Five strictly correlated electrons in a row of three model atoms

On a continuous line, the density ρ is a sum of normalized peaks, with weights 2 for exp(−|x|), 2 for exp(−1.5|x − 4|) and 1 for exp(−|x − 8|). Pairs at distance d repel with w = 1/d. V is the least mean repulsion of any plan, a joint distribution of the five positions with density ρ.

Bounds on the repulsion are rounded outwards (lower ones down, upper ones up), but the terms of a sum to the nearest. Gaps come from the printed numbers.

Let N(x) be the mean number to the left of x. For falling, convex w, Seidl's plan is optimal (Colombo, De Pascale and Di Marino): draw t uniformly from (0, 1), and put the electrons where N(x) = t, t + 1, t + 2, t + 3 and t + 4. It keeps the count in every interval as steady as whole numbers allow. Here the electrons' territories meet at x = 0.00, 2.39, 4.01 and 5.90.

To bound its energy, cut t into K equal slices. Since w is convex, a pair's mean repulsion in a slice is at least w at its mean distance (Jensen), and at most the chord of w there, drawn across all distances that the positions' ranges allow (w at the least, if they are unbounded). For K = 5, with the chords from unrounded positions:
t | ranges of the positions | mean positions | repulsion ≥ | ≤
0 to 0.2 | −∞ to −1.61, 0.00 to 0.22, 2.39 to 3.06, 4.01 to 4.15, 5.90 to 7.13 | −2.610, 0.104, 2.759, 4.077, 6.561 | 0.368 + 0.186 + 0.150 + 0.109 + 0.377 + 0.252 + 0.155 + 0.759 + 0.263 + 0.403 ≥ 3.02 | 3.54
0.2 to 0.4 | −1.61 to −0.92, 0.22 to 0.50, 3.06 to 3.43, 4.15 to 4.34, 7.13 to 7.79 | −1.225, 0.354, 3.261, 4.243, 7.492 | 0.633 + 0.223 + 0.183 + 0.115 + 0.344 + 0.257 + 0.140 + 1.018 + 0.236 + 0.308 ≥ 3.45 | 3.63
0.4 to 0.6 | −0.92 to −0.51, 0.50 to 0.89, 3.43 to 3.68, 4.34 to 4.60, 7.79 to 8.23 | −0.70, 0.68, 3.56, 4.46, 8.01 | 0.725 + 0.235 + 0.194 + 0.115 + 0.347 + 0.265 + 0.136 + 1.111 + 0.225 + 0.282 ≥ 3.63 | 3.80
0.6 to 0.8 | −0.51 to −0.23, 0.89 to 1.50, 3.68 to 3.86, 4.60 to 5.01, 8.23 to 8.92 | −0.362, 1.169, 3.775, 4.787, 8.534 | 0.653 + 0.242 + 0.194 + 0.112 + 0.384 + 0.276 + 0.136 + 0.988 + 0.210 + 0.267 ≥ 3.46 | 3.64
0.8 to 1 | −0.23 to 0.00, 1.50 to 2.39, 3.86 to 4.01, 5.01 to 5.90, 8.92 to ∞ | −0.11, 1.93, 3.94, 5.39, 9.92 | 0.490 + 0.247 + 0.182 + 0.100 + 0.498 + 0.289 + 0.125 + 0.690 + 0.167 + 0.221 ≥ 3.00 | 3.38

Averaging over the slices, with the last upper bound standing for V in gap/V:
K | V ≥ | V ≤ | gap/V | time
1 | 3.22 | no bound | – | 0.01 s
2 | 3.24 | 5.05 | 54% | 0.02 s
5 | 3.312 | 3.598 | 8.6% | 0.03 s
20 | 3.3359 | 3.3596 | 0.71% | 0.1 s
100 | 3.33792 | 3.33979 | 0.056% | 0.5 s
500 | 3.338087 | 3.338290 | 0.0061% | 3 s

The dual certificate is the Kantorovich potential u, whose slope at x is the leftward force from the other electrons when one is at x. With u(−∞) = 0, uncertified and from unrounded positions:
x | ρ | N(x) | the others | u′ | u
−4 | 0.018 | 0.018 | 0.0, 2.5, 4.0, 6.0 | 0.11 | 0.63
−3 | 0.050 | 0.050 | 0.0, 2.6, 4.0, 6.2 | 0.17 | 0.77
−2 | 0.14 | 0.135 | 0.1, 2.9, 4.1, 6.8 | 0.30 | 1.00
−1 | 0.37 | 0.368 | 0.5, 3.4, 4.3, 7.7 | 0.58 | 1.42
0 | 1.0 | 1.003 | −5.9, 2.4, 4.0, 5.9 | 0.24 | 1.96
1 | 0.38 | 1.644 | −0.4, 3.7, 4.7, 8.3 | −0.25 | 1.76
2 | 0.21 | 1.916 | −0.1, 3.9, 5.4, 9.8 | 0.14 | 1.70
3 | 0.39 | 2.177 | −1.7, 0.2, 4.1, 7.0 | 0.67 | 2.06
4 | 1.5 | 2.991 | 0.0, 2.4, 5.8, 12.0 | −0.12 | 2.90
5 | 0.37 | 3.795 | −0.2, 1.5, 3.9, 8.9 | −0.82 | 1.89
6 | 0.14 | 4.015 | −4.2, 0.0, 2.5, 4.0 | −0.37 | 1.37
7 | 0.20 | 4.172 | −1.8, 0.2, 3.0, 4.1 | −0.22 | 1.08
8 | 0.50 | 4.497 | −0.7, 0.7, 3.6, 4.5 | −0.16 | 0.90
9 | 0.18 | 4.815 | −0.2, 1.6, 3.9, 5.1 | −0.13 | 0.75
10 | 0.068 | 4.932 | −0.1, 2.1, 4.0, 5.5 | −0.10 | 0.63
11 | 0.025 | 4.975 | 0.0, 2.3, 4.0, 5.7 | −0.08 | 0.54

Moving the peaks, with their shapes fixed (K = 200):
centres | V ≥ | V ≤
0, 2, 4 | 5.43279 | 5.43377
0, 3, 6 | 4.08057 | 4.08138
0, 6, 12 | 2.62052 | 2.62112
0, 8, 16 | 2.29109 | 2.29166